Anticommuting sets for the Majorana–Hubbard model on a graph of six sites and ten bonds

The γᵢ are Hermitian, with γᵢγⱼ + γⱼγᵢ = 2δᵢⱼ, and act on 8 states, of both fermion parities. A string is a Hermitian product such as iγ₁γ₂, and squares to 1. Enclose the lowest eigenvalue E₀ of
  (a) H = iγ₁γ₂ + iγ₁γ₃ + iγ₁γ₄ + iγ₂γ₄ + iγ₂γ₅ − iγ₃γ₄ + iγ₃γ₅ + iγ₃γ₆ + iγ₄γ₆ + iγ₅γ₆ − γ₁γ₂γ₃γ₅ − γ₂γ₃γ₄γ₅ − γ₂γ₄γ₅γ₆
  (b) H = 3iγ₁γ₂ + iγ₁γ₃ + iγ₁γ₄ + 3iγ₂γ₄ − 2iγ₂γ₅ − 2iγ₃γ₄ + 3iγ₃γ₅ + iγ₃γ₆ + iγ₄γ₆ + 3iγ₅γ₆ + γ₁γ₂γ₃γ₅ + γ₂γ₃γ₄γ₅ + γ₂γ₄γ₅γ₆

Bounds are rounded outwards (lower ones down, upper ones up). Percentages come from the rounded numbers as printed.

(a) Giving each term its own lowest eigenvalue, E₀ ≥ −13. These terms anticommute:
  iγ₁γ₂ with iγ₁γ₃, iγ₁γ₄, iγ₂γ₄, iγ₂γ₅, γ₂γ₃γ₄γ₅, γ₂γ₄γ₅γ₆
  iγ₁γ₃ with iγ₁γ₄, iγ₃γ₄, iγ₃γ₅, iγ₃γ₆, γ₂γ₃γ₄γ₅
  iγ₁γ₄ with iγ₂γ₄, iγ₃γ₄, iγ₄γ₆, γ₁γ₂γ₃γ₅, γ₂γ₃γ₄γ₅, γ₂γ₄γ₅γ₆
  iγ₂γ₄ with iγ₂γ₅, iγ₃γ₄, iγ₄γ₆, γ₁γ₂γ₃γ₅
  iγ₂γ₅ with iγ₃γ₅, iγ₅γ₆
  iγ₃γ₄ with iγ₃γ₅, iγ₃γ₆, iγ₄γ₆, γ₁γ₂γ₃γ₅, γ₂γ₄γ₅γ₆
  iγ₃γ₅ with iγ₃γ₆, iγ₅γ₆, γ₂γ₄γ₅γ₆
  iγ₃γ₆ with iγ₄γ₆, iγ₅γ₆, γ₁γ₂γ₃γ₅, γ₂γ₃γ₄γ₅, γ₂γ₄γ₅γ₆
  iγ₄γ₆ with iγ₅γ₆, γ₂γ₃γ₄γ₅
  iγ₅γ₆ with γ₁γ₂γ₃γ₅, γ₂γ₃γ₄γ₅
  γ₁γ₂γ₃γ₅ with γ₂γ₃γ₄γ₅
  γ₂γ₃γ₄γ₅ with γ₂γ₄γ₅γ₆
A sum Σ aP of mutually anticommuting strings squares to Σ a², so it is at least −√(Σ a²). Splitting the terms into such groups,
  iγ₁γ₂ + iγ₁γ₃ ≥ −√(1 + 1) = −√2
  iγ₁γ₄ + iγ₂γ₄ − iγ₃γ₄ − γ₁γ₂γ₃γ₅ ≥ −√(1 + 1 + 1 + 1) = −2
  iγ₃γ₅ − γ₂γ₄γ₅γ₆ ≥ −√(1 + 1) = −√2
  −γ₂γ₃γ₄γ₅ + iγ₃γ₆ + iγ₄γ₆ + iγ₅γ₆ ≥ −√(1 + 1 + 1 + 1) = −2
  iγ₂γ₅ ≥ −1
and E₀ ≥ −5 − 2√2 ≥ −7.8285.

Putting a = ⟨P⟩ gives Σ⟨P⟩² ≤ 1 on any such set. These inequalities can be added with weights, even where the sets overlap. The weighted sets
  1 × {iγ₁γ₂, iγ₂γ₄, iγ₂γ₅}
  2 × {iγ₁γ₄, iγ₂γ₄, iγ₃γ₄, γ₁γ₂γ₃γ₅}
  2 × {iγ₁γ₂, iγ₁γ₃, iγ₁γ₄, γ₂γ₃γ₄γ₅}
  1 × {iγ₂γ₅, iγ₃γ₅, iγ₅γ₆}
  2 × {iγ₃γ₆, iγ₄γ₆, iγ₅γ₆, γ₂γ₃γ₄γ₅}
  2 × {iγ₃γ₄, iγ₃γ₅, iγ₃γ₆, γ₂γ₄γ₅γ₆}
add up to 3⟨iγ₁γ₂⟩² + 2⟨iγ₁γ₃⟩² + 4⟨iγ₁γ₄⟩² + 3⟨iγ₂γ₄⟩² + 2⟨iγ₂γ₅⟩² + 4⟨iγ₃γ₄⟩² + 3⟨iγ₃γ₅⟩² + 4⟨iγ₃γ₆⟩² + 2⟨iγ₄γ₆⟩² + 3⟨iγ₅γ₆⟩² + 2⟨γ₁γ₂γ₃γ₅⟩² + 4⟨γ₂γ₃γ₄γ₅⟩² + 2⟨γ₂γ₄γ₅γ₆⟩² ≤ 10. By Cauchy–Schwarz, with each squared coupling divided by its coefficient in that sum,
  ⟨H⟩² ≤ 10·(1/3 + 1/2 + 1/4 + 1/3 + 1/2 + 1/4 + 1/3 + 1/4 + 1/2 + 1/3 + 1/2 + 1/4 + 1/2) = 145/3,
so E₀ ≥ −6.9523.

For an upper bound, start from the state with iγ₁γ₃ = iγ₂γ₅ = iγ₄γ₆ = −1. With c = cos θ and s = sin θ, U = exp(iθG/2) has U†PU = cP + i·sPG if P anticommutes with G. Apply U for
  G = iγ₃γ₆, c₁ = 15/17, s₁ = −8/17
Only products of the fixed strings have nonzero means in the starting state, so ⟨iγ₁γ₂⟩ = ⟨iγ₁γ₄⟩ = ⟨iγ₂γ₄⟩ = ⟨iγ₃γ₅⟩ = ⟨iγ₃γ₆⟩ = ⟨iγ₅γ₆⟩ = 0, ⟨iγ₁γ₃⟩ = ⟨iγ₄γ₆⟩ = −c₁ = −15/17, ⟨iγ₂γ₅⟩ = −1, ⟨iγ₃γ₄⟩ = ⟨γ₂γ₃γ₄γ₅⟩ = −s₁ = 8/17, ⟨γ₁γ₂γ₃γ₅⟩ = ⟨γ₂γ₄γ₅γ₆⟩ = c₁ = 15/17. This gives ⟨H⟩ = −15/17 − 1 − 8/17 − 15/17 − 15/17 − 8/17 − 15/17 = −93/17 ≤ −5.4705.

Hence −6.9523 ≤ E₀ ≤ −5.4705, a gap of 27% of the trial energy's depth below the spectrum's mean (at 0). Numerically (uncertified) E₀ ≈ −5.5549, so the lower bound has 94% of the slack. In the numerical ground state the sets have Σ⟨P⟩² ≈ 0.99, 1.00, 1.00, 0.99, 1.00, 1.00. Equality in the bound would need, among other things, ⟨iγ₁γ₂⟩ ≈ −0.48, ⟨iγ₅γ₆⟩ ≈ −0.48 and ⟨iγ₁γ₄⟩ ≈ −0.36, where that state has 0.12, 0.12 and −0.01.

(b) Term by term, E₀ ≥ −23. Grouping the terms,
  3iγ₁γ₂ + iγ₁γ₄ + 3iγ₂γ₄ ≥ −√(9 + 1 + 9) = −√19
  −2iγ₃γ₄ + γ₁γ₂γ₃γ₅ + iγ₃γ₆ ≥ −√(4 + 1 + 1) = −√6
  −2iγ₂γ₅ + 3iγ₃γ₅ + 3iγ₅γ₆ ≥ −√(4 + 9 + 9) = −√22
  γ₂γ₃γ₄γ₅ + iγ₄γ₆ ≥ −√(1 + 1) = −√2
  iγ₁γ₃ + γ₂γ₄γ₅γ₆ ≥ −2 (term by term)
and E₀ ≥ −2 − √2 − √6 − √19 − √22 ≥ −14.9131.

The weighted sets
  6 × {iγ₁γ₂, iγ₂γ₄, iγ₂γ₅}
  4 × {iγ₁γ₄, iγ₂γ₄, iγ₃γ₄, γ₁γ₂γ₃γ₅}
  3 × {iγ₁γ₂, iγ₁γ₃, iγ₁γ₄, γ₂γ₃γ₄γ₅}
  1 × {iγ₁γ₃, iγ₃γ₄, iγ₃γ₅, iγ₃γ₆}
  1 × {iγ₁γ₄, iγ₂γ₄, iγ₃γ₄, iγ₄γ₆}
  6 × {iγ₂γ₅, iγ₃γ₅, iγ₅γ₆}
  3 × {iγ₃γ₆, iγ₄γ₆, iγ₅γ₆, γ₂γ₃γ₄γ₅}
  4 × {iγ₃γ₄, iγ₃γ₅, iγ₃γ₆, γ₂γ₄γ₅γ₆}
add up to 9⟨iγ₁γ₂⟩² + 4⟨iγ₁γ₃⟩² + 8⟨iγ₁γ₄⟩² + 11⟨iγ₂γ₄⟩² + 12⟨iγ₂γ₅⟩² + 10⟨iγ₃γ₄⟩² + 11⟨iγ₃γ₅⟩² + 8⟨iγ₃γ₆⟩² + 4⟨iγ₄γ₆⟩² + 9⟨iγ₅γ₆⟩² + 4⟨γ₁γ₂γ₃γ₅⟩² + 6⟨γ₂γ₃γ₄γ₅⟩² + 4⟨γ₂γ₄γ₅γ₆⟩² ≤ 28. By Cauchy–Schwarz,
  ⟨H⟩² ≤ 28·(9/9 + 1/4 + 1/8 + 9/11 + 4/12 + 4/10 + 9/11 + 1/8 + 1/4 + 9/9 + 1/4 + 1/6 + 1/4) = 8911/55,
so E₀ ≥ −12.7287.

For an upper bound, start from the state with iγ₁γ₂ = iγ₅γ₆ = −1, iγ₃γ₄ = 1. Apply U in turn for
  G = iγ₃γ₆, c₁ = 21/29, s₁ = 20/29
  G = iγ₂γ₃, c₂ = 21/29, s₂ = 20/29
Then ⟨iγ₁γ₂⟩ = −c₂ = −21/29, ⟨iγ₁γ₃⟩ = ⟨γ₂γ₄γ₅γ₆⟩ = −s₂ = −20/29, ⟨iγ₁γ₄⟩ = ⟨iγ₃γ₆⟩ = ⟨γ₂γ₃γ₄γ₅⟩ = 0, ⟨iγ₂γ₄⟩ = −c₁s₂ = −420/841, ⟨iγ₂γ₅⟩ = s₁s₂ = 400/841, ⟨iγ₃γ₄⟩ = c₁c₂ = 441/841, ⟨iγ₃γ₅⟩ = −s₁c₂ = −420/841, ⟨iγ₄γ₆⟩ = ⟨γ₁γ₂γ₃γ₅⟩ = −s₁ = −20/29, ⟨iγ₅γ₆⟩ = −c₁ = −21/29. This gives ⟨H⟩ = 3·(−21/29) − 20/29 + 3·(−420/841) − 2·(400/841) − 2·(441/841) + 3·(−420/841) − 20/29 + 3·(−21/29) − 20/29 − 20/29 ≤ −12.0998.

Hence −12.7287 ≤ E₀ ≤ −12.0998, a gap of 5.2% of the trial energy's depth below the spectrum's mean (at 0). Numerically E₀ ≈ −12.1995, so the lower bound has 84% of the slack. In the ground state the sets have Σ⟨P⟩² ≈ 0.99, 0.99, 1.00, 0.99, 0.99, 0.99, 1.00, 0.99. Equality in the bound would need, among other things, ⟨γ₂γ₃γ₄γ₅⟩ ≈ −0.37, ⟨iγ₂γ₄⟩ ≈ −0.60 and ⟨iγ₃γ₅⟩ ≈ −0.60, where that state has 0.0002, −0.49 and −0.49.